23 free fermions in a polyomino of 15 squares

· A B C ·
· D E F G
H I J K L
M N O · ·

A to O are unit squares. Spinless fermions fill the lowest 23 levels λₙ of the continuum −∇² in their union, which has hard walls. Bound each level and the total energy. Which level is sin πx sin πy?

Bounds are rounded outwards (lower ones down, upper ones up). Gaps and percentages come from the printed bounds.

With area 15, the Li–Yau bound on the sum is 2π×23²/15 ≥ 221.5. Cutting the region into rectangles, and freeing each side that isn't entirely wall, lowers every level. A rectangle's levels are π² times the sum of (half-waves/length)² along x and y:

piece | size | hard on | levels/π²
ABCDEF | 3×2 | left, top | (1/6)² + (1/4)² = 13/144; (1/2)² + (1/4)² = 5/16; (1/6)² + (3/4)² = 85/144; (5/6)² + (1/4)² = 109/144; (1/2)² + (3/4)² = 13/16; (5/6)² + (3/4)² = 181/144; (7/6)² + (1/4)² = 205/144; (1/6)² + (5/4)² = 229/144; (1/2)² + (5/4)² = 29/16; (7/6)² + (3/4)² = 277/144; too high: (5/6)² + (5/4)² = 325/144
G | 1×1 | right, top | (1/2)² + (1/2)² = 1/2; too high: (1/2)² + (3/2)² = 5/2
HIJMNO | 3×2 | left, bottom | (1/6)² + (1/4)² = 13/144; (1/2)² + (1/4)² = 5/16; (1/6)² + (3/4)² = 85/144; (5/6)² + (1/4)² = 109/144; (1/2)² + (3/4)² = 13/16; (5/6)² + (3/4)² = 181/144; (7/6)² + (1/4)² = 205/144; (1/6)² + (5/4)² = 229/144; (1/2)² + (5/4)² = 29/16; (7/6)² + (3/4)² = 277/144; too high: (5/6)² + (5/4)² = 325/144
KL | 2×1 | right, bottom | (1/4)² + (1/2)² = 5/16; (3/4)² + (1/2)² = 13/16; (5/4)² + (1/2)² = 29/16; too high: (1/4)² + (3/2)² = 37/16

Hard partitions raise every level:

piece | size | levels/π²
ABDEIJNO | 2×4 | (1/2)² + (1/4)² = 5/16; (1/2)² + (1/2)² = 1/2; (1/2)² + (3/4)² = 13/16; 1 + (1/4)² = 17/16; (1/2)² + 1 = 5/4; 1 + (1/2)² = 5/4; 1 + (3/4)² = 25/16; (1/2)² + (5/4)² = 29/16; 1 + 1 = 2; (3/2)² + (1/4)² = 37/16; (1/2)² + (3/2)² = 5/2; (3/2)² + (1/2)² = 5/2; 1 + (5/4)² = 41/16; (3/2)² + (3/4)² = 45/16; too high: 1 + (3/2)² = 13/4
C | 1×1 | 1 + 1 = 2; too high: 1 + 2² = 5
FGKL | 2×2 | (1/2)² + (1/2)² = 1/2; (1/2)² + 1 = 5/4; 1 + (1/2)² = 5/4; 1 + 1 = 2; (1/2)² + (3/2)² = 5/2; (3/2)² + (1/2)² = 5/2; too high: 1 + (3/2)² = 13/4
HM | 1×2 | 1 + (1/2)² = 5/4; 1 + 1 = 2; too high: 1 + (3/2)² = 13/4

Crouzeix–Raviart levels μₙ on triangles of diameter at most h give 1/λₙ ≤ 1/μₙ + (0.1893h)² (Liu). This proves λ₂₆ ≥ 26.7, which lets the Lehmann–Goerisch method turn 25 piecewise polynomial Ritz functions into lower bounds. Level by level, there are four lower bounds and two upper ones:

n | ≥ cut | ≥ enclosing 5×4 box | ≥ Liu | ≥ Lehmann | ≤ Ritz | ≤ partitioned
1 | 0.89 | 1.01 | 1.64 | 1.6533 | 1.6534 | 3.09
2 | 0.89 | 2.19 | 3.12 | 3.1464 | 3.1465 | 4.94
3 | 3.08 | 2.86 | 4.15 | 4.1808 | 4.1809 | 4.94
4 | 3.08 | 4.04 | 5.46 | 5.5019 | 5.5020 | 8.02
5 | 3.08 | 4.16 | 6.54 | 6.5902 | 6.5903 | 10.49
6 | 4.93 | 5.94 | 7.49 | 7.5559 | 7.5560 | 12.34
7 | 5.82 | 6.02 | 8.37 | 8.4638 | 8.4639 | 12.34
8 | 5.82 | 6.93 | 10.36 | 10.4674 | 10.4675 | 12.34
9 | 7.47 | 7.13 | 10.77 | 10.8876 | 10.8878 | 12.34
10 | 7.47 | 8.78 | 11.65 | 11.8063 | 11.8065 | 12.34
11 | 8.01 | 9.10 | 12.42 | 12.5607 | 12.5609 | 15.43
12 | 8.01 | 10.26 | 13.00 | 13.1747 | 13.1748 | 17.89
13 | 8.01 | 10.48 | 14.90 | 15.1090 | 15.1092 | 19.74
14 | 12.40 | 11.44 | 15.49 | 15.7316 | 15.7318 | 19.74
15 | 12.40 | 11.86 | 16.82 | 17.0739 | 17.0744 | 19.74
16 | 14.05 | 12.33 | 16.97 | 17.2542 | 17.2545 | 19.74
17 | 14.05 | 13.42 | 18.94 | 19.2984 | 19.2993 | 22.83
18 | 15.69 | 14.82 | 19.35 | 19.7391 | 19.7393 | 24.68
19 | 15.69 | 15.42 | 20.21 | 20.5633 | 20.5644 | 24.68
20 | 17.88 | 15.81 | 20.75 | 21.1292 | 21.1308 | 24.68
21 | 17.88 | 16.18 | 22.73 | 23.2078 | 23.2128 | 24.68
22 | 17.88 | 16.67 | 23.42 | 23.9336 | 23.9403 | 25.30
23 | 18.98 | 17.00 | 23.90 | 24.3915 | 24.4030 | 27.76

Below, bracketing sums the cut and partitioned columns, and the finer Liu row and the last row sum theirs. The other rows are separate runs. Rows with a polynomial degree use Lehmann–Goerisch and Ritz, on meshes that are plain or graded towards the re-entrant corners. Liu's totals are compared with the last upper bound.

method | size | total ≥ | total ≤ | gap/upper | time
bracketing | 4 and 4 pieces | 223 | 381 | 41% | –
Liu, h = 0.50 | 342 edges | 250.9 | – | 20% | 50 ms
Liu, h = 0.13 | 5688 edges | 308.4 | – | 1.6% | 0.8 s
degree 2 | 103 functions | no bound, as Ritz value 25 is 30.39 | 345.3 | – | 9 ms
degree 3 | 244 functions | 282 | 316 | 11% | 40 ms
degree 3, graded | 550 functions | 294 | 315 | 6.7% | 50 ms
degree 5, graded | 2446 functions | 313.420 | 313.451 | 0.0099% | 0.2 s

The function sin πx sin πy vanishes on every grid line, so 2π² = 19.739… is an exact level. Only the enclosure of λ₁₈ contains it, so it is that level, and simple. It has 15 nodal domains, where Courant's theorem allows 18.